Handy–Bessis bounds for a linear rotor in the potential −12 cos θ + 6 cos²θ, with M = 1

A linear rigid rotor at an angle θ to a field has H = J² + V, with V = −12 cos θ + 6 cos²θ, in units of its rotational constant. Its angular momentum about the field is M = 1, and J is not truncated. Bound the lowest level of this sector, E₀.

Bounds, including derived ones, are rounded outwards (lower ones down, upper ones up). Widths and widening factors come from the printed numbers.

Let z = cos θ, with a prime for d/dz. The lowest state has no node, so μₜ = ∫zᵗ Gψ dz, with G = (1 − z²)^(1/2), are the moments of a positive measure. For a test function Gh, (H − E)Gh = GR with
  R = (z² − 1)h″ + 4zh′ + (6z² − 12z + 2 − E)h.
At E = E₀, ∫GRψ dz = 0. Taking h = zᵗ gives
  6μₜ₊₂ − 12μₜ₊₁ + [(t + 1)(t + 2) − E]μₜ − t(t − 1)μₜ₋₂ = 0
With μ₀ = 1, in terms of E and μ₁,
  μ₂ = (−2 + E + 12μ₁)/6
  μ₃ = (−4 + 2E + 18μ₁ + Eμ₁)/6
  μ₄ = (−12 + 10E + E² + 72μ₁ + 24Eμ₁)/36
  μ₅ = (56 − 24E + 4E² − 180μ₁ + 46Eμ₁ + E²μ₁)/36
  μ₆ = (888 − 528E + 28E² + E³ − 3456μ₁ − 96Eμ₁ + 36E²μ₁)/216

Their Hankel matrix must be positive, also when weighted by 1 − z². For instance,
  μ₂ − μ₁² = (−2 + E + 12μ₁ − 6μ₁²)/6 ≥ 0
  μ₂μ₄ − μ₃² = (−72 + 64E − 16E² + E³ + 576μ₁ − 240Eμ₁ + 12E²μ₁ − 1080μ₁² + 72Eμ₁² − 6E²μ₁²)/216 ≥ 0
Where that fails, some h has R > 0, which the integral above forbids at E₀. At E = −0.6,
  h = z² + 1.6z + 0.87
  h′ = 2z + 1.6
  h″ = 2
  R = 6z⁴ − 2.4z³ − 1.38z² + 0.12z + 0.262
R is positive for −1 < z < 1, with minimum 0.052 at z ≈ 0.507. As h > 0 too, the local energy E + R/h exceeds E, and E₀ > −0.6 (Barta).
At E = 0.2,
  h = −z² − 2z − 0.9
  h′ = −2z − 2
  h″ = −2
  R = −6z⁴ + 6.8z² − 0.8z + 0.38
R is positive for −1 < z < 1, with minimum 0.36 at z ≈ 0.0592. Here h changes sign at z ≈ −0.684. Kept only where h < 0, so that hR < 0, the test function is a trial state of energy below E, so E₀ < 0.2.
At E = −0.38,
  h = z⁴ − 0.4z³ − 4.3z² − 7z − 3.52
  h′ = 4z³ − 1.2z² − 8.6z − 7
  h″ = 12z² − 2.4z − 8.6
  R = 6z⁶ − 14.4z⁵ + 9.38z⁴ + 1.448z³ − 2.354z² − 0.02z + 0.2224
R is positive for −1 < z < 1, with minimum 0.035 at z ≈ 0.491. Here h changes sign at z ≈ −0.820, so E₀ < −0.38.
The table has the best bounds found as more moments are used, each with an exactly checked h. Diagonalization guides the search for E. The interval's width is relative to the first excitation energy in this sector, E₁ − E₀ ≈ 7.66.

moments up to | matrix size | E₀ | width | seconds
z² | 2 | [−4.1, 20.2] | 3.2 | 0.03
z⁴ | 3 | [−0.55, 0.01] | 0.073 | 0.03
z⁶ | 4 | [−0.436, −0.391] | 0.0059 | 0.04
z⁸ | 5 | [−0.4094, −0.4073] | 2.7×10⁻⁴ | 0.04
z¹⁰ | 6 | [−0.408411, −0.408372] | 5.1×10⁻⁶ | 0.04
z¹² | 7 | [−0.40839128, −0.40839089] | 5.1×10⁻⁸ | 0.05

With moments up to z⁴: leaving out the matrix weighted by 1 − z² widens the interval to [−0.55, 3.8], by a factor of 7.8.

E₀ is concave in the coefficient of z in V, with slope ⟨z⟩. The same method gives E₀ ≥ −0.7619023 at −12.7 and E₀ ≥ −0.0659164 at −11.3. The chords to E₀ ≤ −0.40839089 at −12 put ⟨z⟩ in [0.489, 0.506], and diagonalization gives 0.497.

Perturbation theory about the free rotor multiplies its lowest state by 1 + h₁ + h₂ + …, with
  h₁ = 3z − 0.6z²
  h₂ = (−2100z + 6444z² − 2450z³ + 225z⁴)/1750
Its partial sums, of the terms as rounded, compare with the best bounds on E₀ as follows.

order | energy term | sum | (sum − nearer bound)/(E₁ − E₀)
0 and 1 | 3.2 | 3.200 | 0.47
2 | −6444/875 ≈ −7.365 | −4.165 | −0.49
3 | 13968/3125 ≈ 4.470 | 0.305 | 0.093
4 | ≈ 5.089 | 5.394 | 0.76
5 | ≈ −13.254 | −7.860 | −0.97
6 | ≈ −1.742 | −9.602 | −1.2

Let E* be the lowest level for M = 2. With test functions (1 − z²) h,
  R = (z² − 1)h″ + 6zh′ + (6z² − 12z + 6 − E)h
  6μₜ₊₂ − 12μₜ₊₁ + [(t + 2)(t + 3) − E]μₜ − t(t − 1)μₜ₋₂ = 0
  μ₂ = (−6 + E + 12μ₁)/6
  μ₃ = (−12 + 2E + 12μ₁ + Eμ₁)/6
  μ₄ = (−12 − 2E + E² − 96μ₁ + 24Eμ₁)/36
At E = 4.4,
  h = z² + 2.1z + 1.34
  h′ = 2z + 2.1
  h″ = 2
  R = 6z⁴ + 0.6z³ − 1.56z² − 0.12z + 0.144
R is positive for −1 < z < 1, with minimum 0.027 at z ≈ 0.344. Also h > 0, so E* > 4.4.
At E = 4.54,
  h = z⁴ + 0.3z³ − 5.2z² − 11.1z − 7.024
  h′ = 4z³ + 0.9z² − 10.4z − 11.1
  h″ = 12z² + 1.8z − 10.4
  R = 6z⁶ − 10.2z⁵ + 2.66z⁴ + 3.438z³ − 1.336z² − 0.318z + 0.14496
R is positive for −1 < z < 1, with minimum 0.012 at z ≈ 0.397. Here h < 0, so the local energy E + R/h is below E, and E* < 4.54.
Moments up to z¹² put E* in [4.53012821, 4.53012836], and E* − E₀ in [4.93851910, 4.93851964].